Classical Heisenberg spins on the Cairo pentagonal lattice, with J₁, J₂, J₃ and J₅

The infinite Cairo pentagonal lattice has sites (0,0), (4,4) of type A and (1,−3), (−3,−1), (3,1), (−1,3) of type B, repeated with periods (8,0) and (0,8), with metric R² = x² + y². Each site has a classical unit vector S in three dimensions, and H = Σ J Sᵢ·Sⱼ, counting each pair once, with couplings labelled by symmetry class.

class | R² | example | pairs per site
1 | 8 | (5,−1) to (3,1), B–B | 1/3
2 | 10 | (0,0) to (3,1), A–B | 4/3
3 | 20 | (3,1) to (−1,3), B–B | 4/3
5 | 32 | (0,0) to (4,4), A–A | 2/3

Bound the ground-state energy per site, E₀, for (J₁, J₂, J₃, J₅) = (12, −3, 6, 2), (10, 9, 1, −2), (5, −5, 3, 1) and (−3, 1, −1, 1).

Decimal bounds are rounded outwards (lower ones down, upper ones up). Gaps come from the printed bounds.

The Luttinger–Tisza method relaxes |S| = 1 on every site to ⟨|S|²⟩ = 1 on average. The energy is then a quadratic form in Fourier modes, so E₀ ≥ min λ(k), where λ is the lowest eigenvalue of Λ = ½ Σ J e^(ik·r), summed over the separations r from one sublattice to another. Here k·r = ux + vy, and the sublattices are those of (0,0), (4,4), (3,1), (1,−3), (−1,3) and (−3,−1). The nonzero upper entries are
Λ₁₂ = 2J₅ cos 4u cos 4v
Λ₁₃ = (1/2)J₂ e^(i(3u+v))
Λ₁₄ = (1/2)J₂ e^(i(u−3v))
Λ₁₅ = (1/2)J₂ e^(i(−u+3v))
Λ₁₆ = (1/2)J₂ e^(i(−3u−v))
Λ₂₃ = (1/2)J₂ e^(i(−u−3v))
Λ₂₄ = (1/2)J₂ e^(i(−3u+v))
Λ₂₅ = (1/2)J₂ e^(i(3u−v))
Λ₂₆ = (1/2)J₂ e^(i(u+3v))
Λ₃₄ = Λ₅₆ = (1/2)J₃(e^(i(−2u+4v)) + e^(i(−2u−4v)))
Λ₃₅ = Λ₄₆ = (1/2)J₃(e^(i(4u+2v)) + e^(i(−4u+2v)))
Λ₃₆ = (1/2)J₁ e^(i(2u−2v))
Λ₄₅ = (1/2)J₁ e^(i(−2u−2v))

Symmetric points of the zone, with some exact eigenvalues, are:
k₁ = (0°, 0°): −2J₅, (J₁ − 4J₃)/2, −J₁/2 (×2), and two more
k₂ = (22.5°, 0°)
k₃ = (22.5°, 22.5°): J₁/2 (×2), and four more

For (12, −3, 6, 2), in terms of each class's mean C = ⟨Sᵢ·Sⱼ⟩, the energy per site is E = 4C₁ − 4C₂ + 8C₃ + (4/3)C₅ ≥ −52/3. A squared sum of the spins a, b, c, … of a cluster is never negative, and averaging it over the cluster's symmetry images constrains these means. Brackets give the classes of its pairs. Elaborate squares can do better than simple ones, but are listed only where they match the best bound from λ.
On the right triangle a (0,0), b (3,1), c (−1,3) [ab, ac in class 2; bc in 3], L₁ = ⟨|b + c − a|²⟩ = 3 − 4C₂ + 2C₃ ≥ 0.
On the triangle a (3,1), b (−1,3), c (1,5) [bc in 1; ab, ac in 3], L₂ = ⟨|a + b + c|²⟩ = 3 + 2C₁ + 4C₃ ≥ 0.
On (0,0), (3,1), (4,4) [ab, bc in 2; ac in 5], L₃ = ⟨|a − b + c|²⟩ = 3 − 4C₂ + 2C₅ ≥ 0. So E + 53/6 = (1/3)L₁ + (11/6)L₂ + (2/3)L₃ + (1/3)(1 + C₁) ≥ 0.
In floating point, λ = −6, −8.6461, −7.2426 at the symmetric points. The least found is −9.1638, at k = (15.2°, 0°). That is weaker than the bound so far. The eigenvector there would need |S|² = (0.0694, 0.0694, 1.4653, 1.4653, 1.4653, 1.4653) on the sublattices.
Lyons and Kaplan fix ⟨|S|²⟩ on each type of site, so a shift of Λ’s diagonal that sums to zero costs unit spins nothing. Adding −15/4 on A and 15/8 on B lifts the least λ to −7.7941, at k = (13.2°, 0°). A grid of N steps along each reciprocal period misses at most B(2π/N)²/8, where B sums bounds on Λ's second derivatives in those phases. With B = 159/32, the grid N = 8192 (refined only where needed, in interval arithmetic) has the least λ = −7.7941, and so proves E₀ ≥ −7.7942, in 0.1 s.
Coplanar spins at azimuth k·r + φ on the site at r (one φ for each sublattice), with k = (13.2°, 0°), φ = (0°, 180°, −50.7°, −129.3°, 129.3°, 50.7°), all at polar angle 90° (as whenever none is given), have C = (−0.6129, 0.2707, −0.4317, −0.6046) and E ≤ −7.7941. So −7.7942 ≤ E₀ ≤ −7.7941. Relative to the size of the upper bound, the gaps were 122% (bonds), 13% (squares) and 0.0013% (Lyons–Kaplan, all from the grid and rounding).

For (10, 9, 1, −2), E = (10/3)C₁ + 12C₂ + (4/3)C₃ − (4/3)C₅ ≥ −18.
On the sites of L₂, L₄ = ⟨|b + c − a|²⟩ = 3 + 2C₁ − 4C₃ ≥ 0.
On the sites of L₁, ⟨|2a + b + c|²⟩ = 6 + 8C₂ + 2C₃, so L₅ = 3 + 4C₂ + C₃ ≥ 0. So E + 169/12 = (5/12)L₄ + 3L₅ + (5/2)(1 + C₁) + (4/3)(1 − C₅) ≥ 0.
Here λ = −12.3654, −9.9425, −11.8408 at the symmetric points. The least found is −12.3654, at k₁. With B = 77/16, the grids N = 8, 64, 8192 each have the least λ = −12.36542, and so prove E₀ ≥ −12.74, −12.3713, −12.3655. The eigenvector at (0°, 0°) would need |S|² = (2.10, 2.10, 0.45, 0.45, 0.45, 0.45) on the sublattices.
Adding 26/25 on A and −13/25 on B lifts the least λ to −11.8191, at k₃. With B = 77/16, the grid N = 8192 has the least λ = −11.81906, and so proves E₀ ≥ −11.8191, in 0.1 s.
Coplanar spins with k = (22.5°, 22.5°), φ = (0°, −90°, 135°, 180°, 90°, −45°) have C = (−1, −0.70711, 0, 0) and E ≤ −11.8186. Noncoplanar spins with k = (22.5°, 22.5°), φ = (0°, −90°, 135°, 180°, 90°, −45°) and polar angles (80.9°, 80.9°, 94.5°, 94.5°, 94.5°, 94.5°) have C = (−0.987688, −0.708464, 0.006156, 0.025014) and E ≤ −11.8190. So −11.8191 ≤ E₀ ≤ −11.8190. The gaps were 52% (bonds), 19% (squares), 4.6% (Luttinger–Tisza) and 0.00085% (Lyons–Kaplan, all from the grid and rounding).

For (5, −5, 3, 1), E = (5/3)C₁ − (20/3)C₂ + 4C₃ + (2/3)C₅ ≥ −13. Better, E + 7 = (4/3)L₁ + (1/3)L₂ + (1/3)L₃ + (1 + C₁) ≥ 0.
Here λ = −7/2, −5.0354, −6.4039 at the symmetric points. The least found is −6.4039, at k₃. With B = 95/32, the grids N = 8, 64, 8192 each have the least λ = −6.40388, and so prove E₀ ≥ −6.64, −6.4075, −6.4039.
Adding 7/10 on A and −7/20 on B lifts the least λ to −6.3807, at k₃. With B = 95/32, the grid N = 8192 has the least λ = −6.3807, and so proves E₀ ≥ −6.3808.
Coplanar spins with k = (22.5°, 22.5°), φ = (0°, −90°, −45°, 0°, −90°, 135°) have C = (−1, 0.70711, 0, 0) and E ≤ −6.3807. So −6.3808 ≤ E₀ ≤ −6.3807. The gaps were 104% (bonds), 9.7% (squares), 0.36% (Luttinger–Tisza) and 0.0016% (Lyons–Kaplan, all from the grid and rounding).

For (−3, 1, −1, 1), E = −C₁ + (4/3)C₂ − (4/3)C₃ + (2/3)C₅ ≥ −13/3.
On the sites of L₃, L₆ = ⟨|a + b + c|²⟩ = 3 + 4C₂ + 2C₅ ≥ 0. So E + 10/3 = (1/3)L₆ + (1 − C₁) + (4/3)(1 − C₃) ≥ 0.
Here λ = −3.8423, −2.1704, −3/2 at the symmetric points. The least found is −3.8423, at k₁. That is weaker than the bound so far. The eigenvector at (0°, 0°) would need |S|² = (0.166, 0.166, 1.417, 1.417, 1.417, 1.417) on the sublattices.
Adding −4/3 on A and 2/3 on B lifts the least λ to −10/3, at k₁.
Coplanar spins with k = (0°, 0°), φ = (0°, −120°, 120°, 120°, 120°, 120°) have C = (1, −1/2, 1, −1/2) and E = −10/3. So E₀ = −10/3. The gaps were 30% (bonds) and 0 (squares).